Lower bounds from spin-reflection positivity for a C₁₂H₁₂ hydrocarbon with one square in the Pariser–Parr–Pople model

The molecule is C₁₂H₁₂, with the SMILES C=CC=C1C=CC1=C(C=C)C=C. Its 12 carbons, numbered in that order, have one π orbital each, and the 12 bonds are 1–2–…–10, 11–12, 4–7 and 8–11. The Hamiltonian is H = −Σ tᵢⱼhᵢⱼ + U Σ nᵢ↑nᵢ↓ + Σ Vᵢⱼ(nᵢ − 1)(nⱼ − 1), where hᵢⱼ = Σσ (c†ᵢσ cⱼσ + h.c.) hops along a bond. The hopping tᵢⱼ is 2.2 eV on 2–3, 4–5, 4–7, 6–7, 8–9 and 8–11, and 2.6 eV on the other bonds, with U = 11.13 eV. The geometry is idealized as flat, with bonds of 1.4 Å, regular rings, radial bonds from the rings and 120° angles in the chains; 1–2–3–4, 2–3–4–7, 4–7–8–9, 11–8–9–10 and 7–8–11–12 are trans. The last sum has each pair of atoms once. At r Å apart, Vᵢⱼ is the Mataga–Nishimoto form U/(1 + Ur/14.4) rounded to 0.01 eV, which at the shortest distances gives 5.35 eV at 1.40 Å, 4.40 eV at 1.98 Å and 3.87 eV at 2.425 Å.

E(M) is the lowest energy of this finite lattice model with 12 π electrons and Sᶻ = M, that is, with total spin at least M. We certify these energies and the spin gap.

Bounds are rounded outwards (lower ones down, upper ones up), unless marked ≈. Differences and percentages come from the printed numbers, and errors marked < are rounded up.

Atoms 1, 3, 5, 7, 9 and 11 form one sublattice, against six in the other, and we start from half the difference, M = 0. Exchange particles and holes for the down spins, with a sign on one sublattice. A state becomes a 924×924 matrix W, indexed by the occupations a of six up electrons and b of six down holes. H acts as L(W) = TW + WT + D∘W, where T is the spinless hopping, ∘ multiplies entries, and D(a, b) = ½Σᵢⱼ Vᵢⱼ(aᵢ − bᵢ)(aⱼ − bⱼ) with Vᵢᵢ = 11.13 eV. Moving one electron from atom 1 to 2 costs D = 11.13 − 5.35 = 5.78 eV. The matrix V has no eigenvalue below 4.49 eV, so the cross term −a·Vb is minus a Gram matrix.

Replacing a Hermitian W by |W| can't raise that term and changes no other, so some lowest state has W₀ ⪰ 0 (Lieb). If W ≻ 0 and L(W) ⪰ eW, then E(0) tr(W₀W) = tr(W₀L(W)) ≥ e tr(W₀W). This matrix form of Barta's bound needs only 924×924 factorizations for 853,776 amplitudes. The Hückel levels are ±5.587, ±4.169, ±3.339, ±2.600, ±1.346 and ±1.135 eV. W = 1 has L(W) = 2T, so the lowest six give e ≈ 2×(−18.176) = −36.352 eV. The best determinant found gives −19.16952 eV and a converged Lanczos vector −22.19065 eV. Errors below are measured from the latter, as shares of the correlation energy between the two, 3.02113 eV.

The matrix exp(−βT) is a projected spin-density-wave state, and multiplying its entries by exp(−gD), a Jastrow factor, keeps it positive (β and g are in 1/eV). With tr W² = 1 and δ = 10⁻⁷ added to the diagonal, the largest e and the Rayleigh quotient bracket E(0) (a dash is below −100):

β | g = 0 | g = 0.02 | g = 0.05 | g = 0.07 | g = 0.1
0.15 | [−26.3, −15.6] | [−27.0, −14.7] | [−28.1, −13.2] | [−28.7, −12.2] | [−29.7, −10.7]
0.3 | [−76, −19.6] | [−30.2, −19.6] | [−24.3, −19.0] | [−25.0, −18.2] | [−26.2, −16.9]
0.4 | [–, −19.9] | [−65, −20.4] | [−23.4, −20.4] | [−23.8, −20.1] | [−25.0, −19.0]
0.7 | [–, −19.1] | [–, −20.4] | [−46, −21.53] | [−28.4, −21.77] | [−25.1, −21.46]
1.5 | [–, −18.2] | [–, −19.6] | [−74, −21.19] | [−55, −21.71] | [−43, −21.80]
3 | [–, −18.0] | [–, −19.5] | [–, −21.0] | [–, −21.62] | [–, −21.75]

The best lower bound here, at β = 0.4 and g = 0.05, errs by 40%, and the best upper bound, at β = 1.5 and g = 0.1, by 13%. The latter state's own lower bound is worse than that of W = 1. Lanczos vectors grown from W = 1 needn't be positive, so δ is tuned for their lower bounds.

steps | least eigenvalue of W | δ | E(0) ≥ | error | E(0) ≤ | error
4 | −0.03 | 0.1 | −28.72 | 216% | −17.411 | 158%
8 | −0.02 | 0.1 | −25.19 | 99% | −21.385 | 27%
12 | −0.01 | 0.1 | −29.53 | 243% | −22.147 | 1.4%
16 | −7×10⁻⁴ | 0.01 | −27.56 | 178% | −22.1891 | 0.051%
24 | −2×10⁻⁵ | 10⁻⁴ | −22.85 | 22% | −22.19065 | <0.0004%

After 85 Lanczos steps, W's eigenvalues begin 0.819, 0.274, 0.242, 0.202 and 0.194, and 24 of the 924 are below 10⁻⁷. With δ = 10⁻⁹ it proves −22.19067 ≤ E(0) ≤ −22.19065 eV, in 12 s. Other sectors go the same way.

M | size of W | free electrons | E(M) ≥ | E(M) ≤ | E(M) − E(M − 1)
0 | 924 | −36.352 | −22.1907 | −22.1906 | –
1 | 792 | −34.082 | −20.6680 | −20.6679 | [1.5226, 1.5228]
2 | 495 | −31.390 | −18.7460 | −18.7459 | [1.9219, 1.9221]
3 | 220 | −26.190 | −15.5644 | −15.5643 | [3.1815, 3.1817]
4 | 66 | −19.512 | −11.5534 | −11.5533 | [4.0109, 4.0111]
5 | 12 | −11.174 | −6.6618 | −6.6617 | [4.8915, 4.8917]
6 | 1 | 0.000 | 0.0000 | 0.0000 | [6.6617, 6.6618]

So the ground state is a singlet, and the lowest state of higher spin is 1.5226 to 1.5228 eV above it, against 2.270 eV for free electrons.